The vorticity at which a superconducting ring nucleates in a non-uniform field

The linearized Ginzburg–Landau operator H = (−i∇ − A)² acts on the continuum ring 1/2 < r < 1, with ψ = 0 at r = 1/2 and ∂ψ/∂r = 0 at r = 1. The field is B = 2 − 16r², in the hole too, so A_φ = r − 4r³. Which angular factor e^(imφ) has the lowest level E, and what is E?

Bounds are rounded outwards (lower ones down, upper ones up). Gaps come from the printed numbers.

The enclosed flux is Φ = r² − 4r⁴ quanta, and sector m has the potential (m − Φ)²/r². Since −3 ≤ Φ ≤ 0, any m < −3 or m > 0 has a higher potential everywhere than the nearer of those two, and can't be lowest. Put r = 1/2 + ½x and call the radial function f(x). For f > 0 obeying the boundary conditions, a sector's lowest level lies within the range of Hf/f (Barta). When its numerator and denominator are expanded in x^j(1 − x)^(n − j), with n the larger degree, Hf/f is a weighted mean of the ratios of their coefficients. Numerical solutions suggest separating the sectors at 8.71.

m = −1: Hf = [−(16 + 32x + 16x²)f″ − (16 + 16x)f′ + (16 − 16x − 36x² − 12x³ + 33x⁴ + 44x⁵ + 26x⁶ + 8x⁷ + x⁸)f]/(4 + 8x + 4x²), with f′(1) = 0.
  f = x(86 − 43x + 12x² − 31x³ + 20x⁴ − 2x⁵), f′ = 86 − 86x + 36x² − 124x³ + 100x⁴ − 12x⁵,
  Hf/f = (2976 + 3760x + 3544x² − 5676x³ − 2150x⁴ + 4137x⁵ + 424x⁶ − 1093x⁷ − 626x⁸ + 61x⁹ + 196x¹⁰ + 77x¹¹ + 4x¹² − 2x¹³)/(344 + 516x + 48x² − 200x³ − 120x⁴ + 28x⁵ + 64x⁶ − 8x⁷).
The ratios are 2976/344 ≈ 8.65, 42448/4988 ≈ 8.51, 280792/33072 ≈ 8.49, 1132604/132768 ≈ 8.53, 3091050/360000 ≈ 8.59, 6005439/696016 ≈ 8.63, 8529256/986784 ≈ 8.64, 8963535/1038408 ≈ 8.63, 6977500/810920 ≈ 8.60, 3980666/464180 ≈ 8.58, 1620208/189392 ≈ 8.55, 445504/52216 ≈ 8.53, 74048/8736 ≈ 8.48, 5632/672 ≈ 8.38, all below 8.71.

m = −3: Hf = [−(16 + 32x + 16x²)f″ − (16 + 16x)f′ + (144 − 48x − 116x² − 76x³ + 17x⁴ + 44x⁵ + 26x⁶ + 8x⁷ + x⁸)f]/(4 + 8x + 4x²).
  f = x(6 − 3x + 6x² − 7x³ + 2x⁴), f′ = 6 − 6x + 18x² − 28x³ + 10x⁴,
  Hf/f = (480 − 624x + 1944x² − 1052x³ − 542x⁴ + 473x⁵ + 426x⁶ − 37x⁷ − 136x⁸ − 49x⁹ + 2x¹⁰ + 9x¹¹ + 2x¹²)/(24 + 36x + 24x² + 8x³ − 24x⁴ − 12x⁵ + 8x⁶).
The ratios are 480/24 ≈ 20.00, 5136/324 ≈ 15.85, 26760/2004 ≈ 13.35, 89668/7508 ≈ 11.94, 212110/18948 ≈ 11.19, 365785/33852 ≈ 10.81, 463665/43772 ≈ 10.59, 431308/41148 ≈ 10.48, 292052/27828 ≈ 10.49, 141312/13168 ≈ 10.73, 46784/4128 ≈ 11.33, 9536/768 ≈ 12.42, 896/64 ≈ 14.00, all above 8.71.

m = −2: Hf = [−(16 + 32x + 16x²)f″ − (16 + 16x)f′ + (64 − 32x − 76x² − 44x³ + 25x⁴ + 44x⁵ + 26x⁶ + 8x⁷ + x⁸)f]/(4 + 8x + 4x²).
  f = x(34 − 17x + 21x² − 38x³ + 30x⁴ − 18x⁵ + 9x⁶ − 2x⁷), f′ = 34 − 34x + 63x² − 152x³ + 150x⁴ − 108x⁵ + 63x⁶ − 16x⁷,
  Hf/f = (1248 + 1168x + 3704x² − 6540x³ + 4098x⁴ − 21x⁵ − 2011x⁶ + 1484x⁷ − 306x⁸ − 211x⁹ + 18x¹⁰ + 80x¹¹ + 32x¹² + 2x¹³ − 7x¹⁴ − 2x¹⁵)/(136 + 204x + 84x² − 52x³ − 100x⁴ + 16x⁵ + 12x⁶ − 8x⁷ + 20x⁸ − 8x⁹).
The ratios are 1248/136 ≈ 9.18, 19888/2244 ≈ 8.86, 151096/17220 ≈ 8.77, 715740/81484 ≈ 8.78, 2343202/265724 ≈ 8.82, 5589673/632120 ≈ 8.84, 10017305/1132380 ≈ 8.85, 13726742/1554460 ≈ 8.83, 14504830/1647556 ≈ 8.80, 11825989/1347464 ≈ 8.78, 7383476/843008 ≈ 8.76, 3468467/396056 ≈ 8.76, 1186968/135240 ≈ 8.78, 279368/31692 ≈ 8.82, 40480/4560 ≈ 8.88, 2736/304 ≈ 9.00, all above 8.71.

m = 0: Hf = [−(16 + 16x)f″ − 16f′ + (4x² + 16x³ + 25x⁴ + 19x⁵ + 7x⁶ + x⁷)f]/(4 + 4x).
  f = x(12 − 6x − 4x² + 3x³), f′ = 12 − 12x − 12x² + 12x³,
  Hf/f = (768 − 720x² + 168x³ + 188x⁴ + 26x⁵ − 82x⁶ − 31x⁷ + 23x⁸ + 17x⁹ + 3x¹⁰)/(48 + 24x − 40x² − 4x³ + 12x⁴).
The ratios are 768/48 ≈ 16.00, 7680/504 ≈ 15.24, 33840/2336 ≈ 14.49, 86568/6300 ≈ 13.74, 142484/10960 ≈ 13.00, 157898/12868 ≈ 12.27, 119628/10344 ≈ 11.56, 61381/5636 ≈ 10.89, 20446/2000 ≈ 10.22, 3996/420 ≈ 9.51, 360/40 ≈ 9.00, all above 8.71.

So the ground state has m = −1. Polynomials fitted to flatten Hf/f about the numerical energies, checked exactly, for it and for m = −2, which lies about 0.297 higher:
degree | E ≥ | E ≤ | m = −2 level ≥ | ≤ | E's gap/splitting | seconds
3 | 7.1 | 12.1 | 7 | 24 | 17 | 0.006
4 | 6.9 | 12.4 | 5.6 | 15.6 | 19 | 0.01
6 | 8.492 | 8.587 | 8.61 | 9.08 | 0.32 | 0.02
8 | 8.5319 | 8.5408 | 8.818 | 8.848 | 0.030 | 0.03
11 | 8.536221 | 8.536288 | 8.83258 | 8.83293 | 2.3e-4 | 0.04
15 | 8.536254316 | 8.536254411 | 8.83275610 | 8.83275678 | 3.2e-7 | 0.06

The candidate sectors' lowest levels are about 11.758 (m = −3), 8.833 (m = −2), 8.536 (m = −1) and 10.997 (m = 0).

The lowest sector as B is scaled:
factor | m | lower | upper
0.3 | 0 | 7.7356 | 7.7357
0.55 | −1 | 7.7676 | 7.7677
0.85 | −1 | 8.1190 | 8.1191
1 | −1 | 8.5362 | 8.5363
1.1 | −2 | 8.8185 | 8.8186